Frustrated O(8) quantum rotors on the face-centred cubic lattice

Each site of the infinite face-centred cubic lattice has a unit vector n with 8 components, whose squared angular momentum L² has levels l(l + 6). A site has 12 neighbours.
H = ½ Σ L_i² + 16 Σ_⟨ij⟩ n_i·n_j.
Bound the ground-state energy per site, e.

Bounds are rounded outwards (lower ones down, upper ones up). Gaps come from the printed bounds.

Write the coupling as −96n·γn, where the matrix γ has −1/12 on bonds. Since (Σ n)² ≥ 0 on each tetrahedron, −1 ≤ γ ≤ 1/3, and dropping L² gives e ≥ −32. Next give each bond the share |γ_ij| of its ends' kinetic energy. Its ground state is rotation invariant, and there it is |γ_ij| times the pendulum L² − 192 cos θ, with cos θ = −n_i·n_j, which is tridiagonal on the zonal harmonics C_l, since cos θ C_l = ((l + 6)C_(l+1) + l C_(l−1))/(2l + 6). Its off-diagonal entries are negative, so putting any positive numbers in place of the C_l bounds it by the least ratio of a row's value to its C_l. Successive ratios C_l/C_(l−1) = 0.681, 0.616, 0.556, 0.502, 0.455, 0.414, 0.384, 0.38, 0.491, 1, 1, … give at least −131.76. The shares add up to ½ per site, so e ≥ −65.880.

Completing a square gives L_i² ≥ div F_i − F_i² for any tangent field F_i. For a matrix B = b(γ), let F_i be the part of (Bn)_i tangent to the sphere, and s = n_i·(Bn)_i. Then L_i² ≥ 7(B_ii − s) + s² − (Bn)_i², and s² − 7s ≥ −49/4. What is left of H is a quadratic form in unit vectors, which its extreme eigenvalue bounds, so
e ≥ (7/2) tr b − 49/8 − ½ max(b² + 192γ),
with the trace taken per site and the maximum over −1 ≤ γ ≤ 1/3. Closed walks give tr γ² = 12/12² = 1/12, tr γ³ = −48/12³ = −1/36, tr γ⁴ = 540/12⁴, tr γ⁵ = −4320/12⁵ and tr γ⁶ = 42240/12⁶, while tr γ = 0.
b = 6.15 − 10.09γ has tr b = 6.15 and b² + 192γ = 37.8225 + 67.893γ + 101.8081γ² ≤ 71.766, so e ≥ −20.483.
b = 7.83 − 14.36γ − 10.86γ² has tr b = 6.925 and b² + 192γ = 61.3089 − 32.8776γ + 36.142γ² + 311.8992γ³ + 117.9396γ⁴ ≤ 67.375, so e ≥ −15.575.
b = 8.06 − 13.31γ − 15.5γ² − 10.2γ³ has tr b ≈ 7.05167 and b² + 192γ = 64.9636 − 22.5572γ − 72.7039γ² + 248.186γ³ + 511.774γ⁴ + 316.2γ⁵ + 104.04γ⁶ ≤ 66.321, so e ≥ −14.605.
The spherical model's b = √(64 − 192γ) has tr b ≥ 7.1702 by Gauss quadrature, so e ≥ −13.030.

From above, independent rotors with |ψ|² = exp(κ cos θ), about axes that sum to zero on each tetrahedron, have ⟨cos θ⟩ = m(κ) = I₄(κ)/I₃(κ) and energy (7/8)κm − 32m². At κ = 12, m = 0.74098 and e ≤ −9.789. If |ψ|² is the distribution of the directions of correlated Gaussian vectors, the bound is only −8.372.

The table collects the lower bounds, by the degree of b. Gaps to −9.789 are relative to the best trial state's |e|, 9.789.
method | e ≥ | gap | seconds
single bonds | −65.880 | 573% | –
degree 1 | −20.483 | 109% | 0.004
degree 2 | −15.575 | 59% | 0.01
degree 3 | −14.605 | 49% | 0.01
degree 5 | −13.632 | 39% | 0.05
degree 8 | −13.222 | 35% | 0.2
square root | −13.030 | 33% | 0.1
So −13.030 ≤ e ≤ −9.789. Second-order perturbation theory gives −(6 × 256)/56 ≈ −27.429, below the proved floor.

With the coupling scaled, and the better lower bound's gap relative to the size of the upper bound:
factor | e ≥ (bonds) | e ≥ (square root) | e ≤ | state | gap
1/8 | −3.797 | −0.386 | −0.308 | Gaussian | 25%
1/4 | −10.866 | −1.329 | −1.075 | Gaussian | 24%
1/2 | −27.83 | −4.38 | −3.38 | Gaussian | 30%
2 | −147.72 | −34.64 | −30.15 | product | 15%
4 | −319.68 | −83.94 | −77.73 | product | 8.0%
16 | −1404.00 | −417.75 | −405.70 | product | 3.0%